Moment hierarchy for the spin-1/2 Heisenberg model on a modulated triangular lattice, J = (0.5, 0.6, 1)

Spins 1/2 sit on an infinite triangular lattice with a periodic pattern of couplings. Its 2D cell has two sites (A1, A2), and A2(−1,0) is A2 shifted by (−1,0) cells. Each cell's six bonds form three symmetry classes:
class 1, J₁ = 0.5: A1–A2, A1–A2(−1,0) (making chains)
class 2, J₂ = 0.6: A1–A1(1,0), A2–A2(1,0) (making chains)
class 3, J₃ = 1: A1–A2(0,1), A1–A2(−1,1) (making chains)
H = Σ J Sᵢ·Sⱼ counts each bond once, with ħ = 1. Bound the ground-state energy per site, e.

Bounds and proved ranges are rounded outwards (lower ends down, upper ends up), and a tiny safety margin can shift even round values. Gaps and percentages come from the printed numbers.

Let c₁, c₂, c₃ be the means of ⟨S·S⟩ over each class. Then e = 0.5 c₁ + 0.6 c₂ + c₃. Adding angular momenta shows 2c₁ + 2c₃ ≥ −3/2 on a four-arm star (A1, A2, A2(−1,0), A2(0,1), A2(−1,1)), c₂ + 2c₃ ≥ −3/4 on a triangle (A1, A1(1,0), A2(0,1)) and 2c₁ + c₂ ≥ −3/4 on a triangle (A1, A2, A1(1,0)). Multiplying by 0.075, 0.425 and 0.175 and summing gives e ≥ −0.5625.

Any state bounds e from above. These repeat a unit along the given cell vectors, perhaps with commuting or disjoint gates on top, so that interval arithmetic can evaluate them on the infinite lattice.
optimized unit | repeated by | e ≤
eight unentangled spins | (4,0) (0,1) | −0.2651
eight spins with 24 commuting gates exp(−iθSᶻSᶻ), one a bond, in local axes | (4,0) (0,1) | −0.3775
one 16-site cluster | (3,1) (2,−2) | −0.3962
one 16-site cluster joined by two 4-site gates | (3,1) (2,−2) | −0.3982

The matrix ⟨P†Q⟩ over any list of operators is positive semidefinite in every state. A ground state averaged over symmetries keeps its energy, so entries can be equated under translations and 4 point operations, and many vanish or coincide by spin symmetries and time reversal. Optimizing over the remaining entries, or moments, is a semidefinite program, whose dual certificate is verified in interval arithmetic. The list is centred on A1, with 1 included, and reach is the sum of an operator's sites' distances from the centre, in bonds. For example, with A1, A2, A1(1,0) as sites 0 to 2, the matrix's real part, summed over components, includes
P \ Q | S₀ | S₁ | S₂ | iS₀×S₁ | iS₀×S₂
S₀ | 3/4 | c₁ | c₂ | −c₁ | −c₂
S₁ | c₁ | 3/4 | c₁ | c₁ | 0
S₂ | c₂ | c₁ | 3/4 | 0 | c₂
iS₀×S₁ | −c₁ | c₁ | 0 | 3/8 − (1/2)c₁ | (1/2)c₁
iS₀×S₂ | −c₂ | 0 | c₂ | (1/2)c₁ | 3/8 − (1/2)c₂

rung | operators added (how many) | moments | e ≥ | relative gap to −0.3982 | uncertified c₁, c₂, c₃ | seconds
1 | Sᵢ to reach 1 (7) | 8 | −0.8016 | 101% | −0.47, −0.16, −0.47 | <0.1
2 | Sᵢ to reach 3 (37) | 51 | −0.8016 | 101% | −0.47, −0.16, −0.47 | <0.1
3 | Sᵢ·Sⱼ on bonds to reach 3 (30) | 122 | −0.5626 | 41% | −0.38, 0.00, −0.38 | <0.1
4 | Sᵢ×Sⱼ on bonds to reach 5 (72) | 525 | −0.4723 | 19% | −0.20, 0.01, −0.38 | 0.4
5 | rank-2 SᵢSⱼ on bonds to reach 3 (30) | 525 | −0.4719 | 19% | −0.21, 0.01, −0.37 | 0.4
6 | products of spins two steps apart to reach 2 (63) | 1142 | −0.4619 | 16% | −0.23, 0.004, −0.35 | 1
7 | three-spin products to reach 2 (60) | 1314 | −0.4490 | 13% | −0.23, 0.005, −0.34 | 2
8 | Sᵢ·Sⱼ on bonds to reach 6 (90); Sᵢ×Sⱼ on bonds to reach 8 (156); rank-2 SᵢSⱼ on bonds to reach 6 (90); products of spins two steps apart to reach 3 (135); three-spin products to reach 3 (156) | 4205 | −0.4423 | 11% | −0.23, 0.02, −0.34 | 38
Rank 2 is the symmetric traceless part of the tensor product, and pairs two steps apart get all three products. Three-spin products live on connected triples, as Sᵢ(Sⱼ·Sₖ) and Sᵢ·(Sⱼ×Sₖ). The levels of a three-arm star require 2c₁ + c₃ ≥ −1.25, but rungs 1 and 2 have −1.41 and −1.41. Rung 3 has −1.14.

Starting from rung 7's −0.4490, each group of operators is either dropped or extended by one shell, and the extensions' gains were used to choose rung 8:
operators | e ≥ if dropped | next reach (how many) | moments | e ≥ if extended
Sᵢ | −0.4573 | 4 (61) | 1756 | −0.4489
Sᵢ·Sⱼ on bonds | −0.4490 | 4 (42) | 1400 | −0.4489
Sᵢ×Sⱼ on bonds | −0.4601 | 6 (90) | 1566 | −0.4486
rank-2 SᵢSⱼ on bonds | −0.4490 | 4 (42) | 1400 | −0.4490
products of spins two steps apart | −0.4517 | 3 (135) | 1890 | −0.4482
three-spin products | −0.4619 | 3 (156) | 1942 | −0.4454
Dropping three-spin products costs most, 0.0129 or 25% of that rung's gap. Of the extensions that were run, that of three-spin products gains most, 0.0036 or 7.1% of that rung's gap. Adding Sᵢ·Sⱼ on bonds gained 0.239 at first, but none of that is lost by dropping them now.

Rung 8 raises the −0.5625 worked out above to −0.4423, with a separate certificate that isn't printed. So −0.4423 ≤ e ≤ −0.3982, which is 0.1331 to 0.1772 below the unentangled state's −0.2651. Diagonalizing 18 sites with periods (3,1) (3,−2) gives an uncertified −0.4281. Minimizing and maximizing a mean under rung 7 and e ≤ −0.3982 bounds it too.
symmetry-averaged mean | rung 8, uncertified | best trial state | proved range
c₁ | −0.228 | −0.112 | −0.371 to −0.026
c₂ | 0.025 | 0.0001 | −0.337 to 0.224
c₃ | −0.343 | −0.342 | −0.446 to −0.139
S·S on A1–A1(0,1) (2 steps) | 0.170 | not run | ≥ −0.093
S·S on A1–A2(1,0) (2 steps) | 0.039 | not run | −0.259 to 0.238
S·S on A1–A2(0,−1) (3 steps) | −0.117 | not run | −0.321 to 0.242
S·S on A1–A2(2,0) (3 steps) | 0.101 | not run | not run
S·S on A1–A1(0,2) (4 steps) | 0.137 | not run | not run

At other values of J₁, rung 7 and a state with commuting gates, its repeating unit and angles chosen afresh for each row, give these bounds, beside the rung's uncertified means:
J₁ | e ≥ | e ≤ | relative gap | c₁ | c₂ | c₃ | S·S on A1–A1(0,1)
−0.1 | −0.3883 | −0.3749 | 3.6% | 0.05 | −0.15 | −0.29 | −0.06
0.1 | −0.3889 | −0.3749 | 3.7% | −0.06 | −0.15 | −0.29 | 0.07
0.3 | −0.4102 | −0.3749 | 9.4% | −0.15 | −0.08 | −0.32 | 0.14
0.7 | −0.5002 | −0.4158 | 20% | −0.28 | 0.06 | −0.34 | 0.19
0.9 | −0.5596 | −0.4820 | 16% | −0.31 | 0.09 | −0.33 | 0.20
1.3 | −0.6951 | −0.6138 | 13% | −0.36 | 0.14 | −0.31 | 0.20